A rational local energy for a quartic potential on the line

(a) A particle on the line has H = −d²/dx² + V with V = x⁴/4 + |x|³/2 + 4x² (ħ²/2m = 1). E₀ is its lowest energy among odd states. Bound E₀ by Barta's inequality, with a polynomial factor in the positive function, and by a trial state.
(b) As in (a), with V = x⁴/4 + 2|x|³ + 4x².
(c) As in (a), with V = x⁴/4 + 9|x|³ + 4x².

Bounds are rounded outwards (lower ones down, upper ones up). Gaps and percentages come from the rounded numbers as printed.

(a) Writing ψ = xf(|x|) makes f a radial function in 3 dimensions, with ∇²f = f″ + 2f′/x and weight x². Below, x stands for |x|.

If f > 0 and U = Hf/f, the energy of any gf is ∫f²(g′² + Ug²) with the same weight, so E₀ ≥ inf U.

Take f = φ = e^(−x). Then
  f′/φ = −1
  ∇²f/φ = 1 − 2/x
  U = x⁴/4 + x³/2 + 4x² − 1 + 2/x
  x(U − 19/5) = x⁵/4 + x⁴/2 + 4x³ − 24x/5 + 2 = x(x − 1/2)²(x²/4 + 3x/4 + 75/16) + (9/2)(x − 2/3)² + 9x/320 ≥ 0
so E₀ ≥ 19/5 = 3.8.

Take f = (1 + 2x)φ with φ = e^(−2x). Then
  f′/φ = −4x
  ∇²f/φ = 8x − 12
  U = (x⁵/2 + 5x⁴/4 + 17x³/2 + 4x² − 8x + 12)/(1 + 2x)
  (2x + 1)(U − 14/3) = x⁵/2 + 5x⁴/4 + 17x³/2 + 4x² − 52x/3 + 22/3 = (x − 2/3)²(x³/2 + 23x²/12 + 21x/2 + 33/2) + x³/3 + 35x²/54 ≥ 0
so E₀ ≥ 14/3 > 4.6666.

Take f = (1 + 3x/2 + 13x²/2)φ with φ = e^(−7x/2). Then
  f′/φ = −91x²/4 + 31x/4 − 2
  ∇²f/φ = 637x²/8 − 945x/8 + 121/4 − 4/x
  U = (13x⁶/8 + 29x⁵/8 + 27x⁴ + 13x³/2 − 605x²/8 + 945x/8 − 121/4 + 4/x)/(1 + 3x/2 + 13x²/2)
  x(13x² + 3x + 2)(U − 144/25) = 13x⁷/4 + 29x⁶/4 + 54x⁵ + 13x⁴ − 22613x³/100 + 21897x²/100 − 3601x/50 + 8 = (x − 4/5)²[(13/4)x³(x + 249/130)² + (x − 1/4)²(311567x/5200 + 55487/650) + 64(x − 1/3)² + 80603x/249600 + 5017/93600] + 2279x⁴/4000 + 4473x³/20000 ≥ 0
so E₀ ≥ 144/25 = 5.76.

Upper bound. The mean energy of any trial state is at least E₀. The state f = e^(−a²x²/2) has ⟨xⁿ⁺²⟩/⟨xⁿ⟩ = (n + 3)/(2a²) and ⟨x⟩ = 2/(√π·a), and kinetic energy 3a²/2. So ⟨H⟩ = 3a²/2 + 15/(16a⁴) + 2/(√π·a³) + 6/a², which has a minimum near a = 1.52, and a = 3/2 gives E₀ ≤ 27/8 + 5/27 + 16/(27√π) + 8/3 < 6.5612.

So 5.7600 ≤ E₀ ≤ 6.5612, a gap of 12% of the height above the bottom of the well. Numerically (uncertified) E₀ ≈ 6.55699. On the same scale the lower bounds 3.8000, 4.6666 and 5.7600 miss it by 42%, 29% and 12%, and the upper by 0.064%.

(b) Take f = φ = e^(−2x). Then
  f′/φ = −2
  ∇²f/φ = 4 − 4/x
  U = x⁴/4 + 2x³ + 4x² − 4 + 4/x
  x(U − 22/5) = x⁵/4 + 2x⁴ + 4x³ − 42x/5 + 4 = x(x − 2/3)²(x²/4 + 7x/3 + 7) + (224/27)(x − 111/160)² + 17/2400 ≥ 0
so E₀ ≥ 22/5 = 4.4.

Take f = (1 + 3x)φ with φ = e^(−3x). Then
  f′/φ = −9x
  ∇²f/φ = 27x − 27
  U = (3x⁵/4 + 25x⁴/4 + 14x³ + 4x² − 27x + 27)/(1 + 3x)
  (3x + 1)(U − 5) = 3x⁵/4 + 25x⁴/4 + 14x³ + 4x² − 42x + 22 = x(x − 2/3)²(3x²/4 + 29x/4 + 70/3) + (287/9)(x − 101/123)² + 1655/3321 ≥ 0
so E₀ ≥ 5.

Upper bound, from the last function. Averaging over the normalized φ², ⟨xⁿ⁺¹⟩/⟨xⁿ⟩ = (n + 3)/6, so ⟨x⟩ = 1/2, ⟨x²⟩ = 1/3, ⟨x³⟩ = 5/18, ⟨x⁴⟩ = 5/18, ⟨x⁵⟩ = 35/108 and ⟨x⁶⟩ = 35/81. Then
  norm = ⟨9x² + 6x + 1⟩ = 3 + 3 + 1 = 7
  kinetic = ⟨81x²⟩ = 27
  potential = ⟨9x⁶/4 + 39x⁵/2 + 193x⁴/4 + 26x³ + 4x²⟩ = 35/36 + 455/72 + 965/72 + 65/9 + 4/3 = 117/4
and E₀ ≤ (27 + 117/4)/7 = 225/28 < 8.04.

So 5.00 ≤ E₀ ≤ 8.04, a gap of 41% of the height above the bottom of the well. Numerically (uncertified) E₀ ≈ 7.412. On the same scale the lower bounds 4.40 and 5.00 miss it by 41% and 33%, and the upper by 8.5%.

(c) Take f = φ = e^(−3x/2). Then
  f′/φ = −3/2
  ∇²f/φ = 9/4 − 3/x
  U = x⁴/4 + 9x³ + 4x² − 9/4 + 3/x
  x(U − 29/5) = x⁵/4 + 9x⁴ + 4x³ − 161x/20 + 3 = (x − 1/2)²(x³/4 + 37x²/4 + 211x/16 + 71/8) + 2(x − 5/8)² + 9x/320 ≥ 0
so E₀ ≥ 29/5 = 5.8.

Take f = (1 + 8x/5 + 61x²/5)φ with φ = e^(−23x/5). Then
  f′/φ = −1403x²/25 + 426x/25 − 3
  ∇²f/φ = 32269x²/125 − 37858x/125 + 1623/25 − 6/x
  U = (61x⁶/20 + 551x⁵/5 + 1269x⁴/20 + 77x³/5 − 31769x²/125 + 37858x/125 − 1623/25 + 6/x)/(1 + 8x/5 + 61x²/5)
  x(61x² + 8x + 5)(U − 17/2) = 61x⁷/4 + 551x⁶ + 1269x⁵/4 + 77x⁴ − 89463x³/50 + 36158x²/25 − 3671x/10 + 30 = (x − 2/3)²[(x − 1/5)²(61x³/4 + 17323x²/30 + 10305x/8 + 3375/2) + 8693x³/600 + 54859x²/1500] + 14054x⁴/675 + 79x³/360 ≥ 0
so E₀ ≥ 17/2 = 8.5.

Upper bound. The mean energy of any trial state is at least E₀. The state f = e^(−a²x²/2) has ⟨xⁿ⁺²⟩/⟨xⁿ⟩ = (n + 3)/(2a²) and ⟨x⟩ = 2/(√π·a), and kinetic energy 3a²/2. So ⟨H⟩ = 3a²/2 + 15/(16a⁴) + 36/(√π·a³) + 6/a², which has a minimum near a = 1.96, and a = 2 gives E₀ ≤ 6 + 15/256 + 9/(2√π) + 3/2 < 10.10.

So 8.50 ≤ E₀ ≤ 10.10, a gap of 16% of the height above the bottom of the well. Numerically (uncertified) E₀ ≈ 10.067. On the same scale the lower bounds 5.80 and 8.50 miss it by 42% and 16%, and the upper by 0.33%.